Charge transfer with three strictly correlated electrons on 6 sites of a triangular lattice

A finite lattice model has three electrons, at most one per site. Along two unit vectors at 60°, the sites are A (1,0), B (2,0), C (0,1), D (1,1), E (0,2), F (1,2):

   A B
  C D
   E F

The Coulomb pair energy 36/r is rounded to w = 36, 21, 18 at squared distances r² = 1, 3, 4. For 0 ≤ x ≤ 0.7 the mean occupations are ρ = A 0.4, B 0.2 + x, C 0.7 − x, D 1 − x, E 0.5, F 0.2 + x. A plan is a mixture of configurations (lists of occupied sites) with these means, and V(x) is the least mean repulsion of any plan.

The pair energies are
   B  C  D  E  F
A 36 36 36 21 18
B    21 36 18 21
C       36 36 21
D          36 36
E             36

Lower bounds. For a potential u on the sites, let c be the least of repulsion minus summed u over the 20 configurations. Averaging over a plan gives V(x) ≥ c + Σ u_i ρ_i(x), a line of slope u_B + u_F − u_C − u_D. Each u below is optimal at the stated x, and a configuration that attains c is in brackets.
1. At x = 0, u = (15, 0, 30, 33, 15, 0) has c = 108 − 78 = 30 (ACD) and Σuρ = 67.5 − 63x, so V ≥ 97.5 − 63x.
2. At x = 0.7, u = (12, 15, 0, 30, 12, 15) has c = 75 − 42 = 33 (ABF) and Σuρ = 46.8, so V ≥ 79.8.
3. Lines 1 and 2 cross at x ≈ 0.28, where u = (3, 0, 6, 30, 3, 0) has c = 93 − 36 = 57 (ADE) and Σuρ = 36.9 − 36x, so V ≥ 93.9 − 36x.
4. Lines 1 and 3 cross at x ≈ 0.13, where u = (3, 0, 15, 30, 12, 0) has c = 93 − 45 = 48 (ADE) and Σuρ = 47.7 − 45x, so V ≥ 95.7 − 45x.
5. Lines 2 and 3 cross at x ≈ 0.39, where u = (3, 0, 6, 30, 15, 12) has c = 93 − 48 = 45 (ADE) and Σuρ = 45.3 − 24x, so V ≥ 90.3 − 24x.
6. Lines 2 and 5 cross at x ≈ 0.44, where u = (12, 12, 0, 27, 12, 12) has c = 75 − 36 = 39 (ABE) and Σuρ = 42.6 − 3x, so V ≥ 81.6 − 3x.
7. Lines 5 and 6 cross at x ≈ 0.41, where u = (9, 6, 0, 24, 9, 6) has c = 75 − 24 = 51 (ABE) and Σuρ = 34.5 − 12x, so V ≥ 85.5 − 12x.

Upper bounds. At both ends, and wherever the highest line changes, a plan attains it:
x = 0: 0.3 ADE + 0.2 BCD + 0.2 CDE + 0.2 CDF + 0.1 ACD costs 0.3·93 + 0.2·93 + 0.2·108 + 0.2·93 + 0.1·108 = 97.5.
Lines 1 and 4, x = 1.8/18 = 0.1: 0.4 ADE + 0.3 CDF + 0.2 BCD + 0.1 BCE costs 0.4·93 + 0.3·93 + 0.2·93 + 0.1·75 = 91.2.
Lines 4 and 3, x = 1.8/9 = 0.2: 0.4 ADE + 0.2 BCF + 0.2 CDF + 0.1 BCD + 0.1 BDE costs 0.4·93 + 0.2·63 + 0.2·93 + 0.1·93 + 0.1·90 = 86.7.
Lines 3 and 5, x = 3.6/12 = 0.3: 0.3 ADE + 0.3 BCF + 0.2 BDE + 0.1 ADF + 0.1 CDF costs 0.3·93 + 0.3·63 + 0.2·90 + 0.1·90 + 0.1·93 = 83.1.
Lines 5 and 7, x = 4.8/12 = 0.4: 0.3 BCF + 0.3 BDE + 0.2 ADF + 0.1 ADE + 0.1 AEF costs 0.3·63 + 0.3·90 + 0.2·90 + 0.1·93 + 0.1·75 = 80.7.
Lines 7 and 6, x = 3.9/9 = 13/30: 1/3 BDE + 4/15 BCF + 7/30 ADF + 2/15 AEF + 1/30 ABE costs (1/3)·90 + (4/15)·63 + (7/30)·90 + (2/15)·75 + (1/30)·75 = 80.3.
Lines 6 and 2, x = 1.8/3 = 0.6: 0.3 BEF + 0.2 ABF + 0.2 ADF + 0.2 BDE + 0.1 BCF costs 0.3·75 + 0.2·75 + 0.2·90 + 0.2·90 + 0.1·63 = 79.8.
x = 0.7: 0.4 BEF + 0.3 ABF + 0.1 ADF + 0.1 BDE + 0.1 BDF costs 0.4·75 + 0.3·75 + 0.1·90 + 0.1·90 + 0.1·93 = 79.8.
Mixing neighbouring plans attains it in between, so V is exact throughout. Its greatest sag below its end-to-end chord is 6.81, and relative to that the largest gap was 59% with 2 lines, 16% with 3 or 4, 7.2% with 5 and 2.5% with 6.

At a kink two potentials are optimal, so their difference stops a combination of counts n from fluctuating:
x | slope | in every optimal plan
0.1 | −63 → −45 | n(BF) − 3n(A) − 4n(C) = −3, and also n(AC) = 1
0.2 | −45 → −36 | n(CE) = 1
0.3 | −36 → −24 | n(EF) = 1
0.4 | −24 → −12 | n(AB) = 1
13/30 | −12 → −3 | n(BF) − n(C) = 1
0.6 | −3 → 0 | n(BDF) = 2
For any bias b between −63 and −45, V(x) − bx is least at x = 0.1.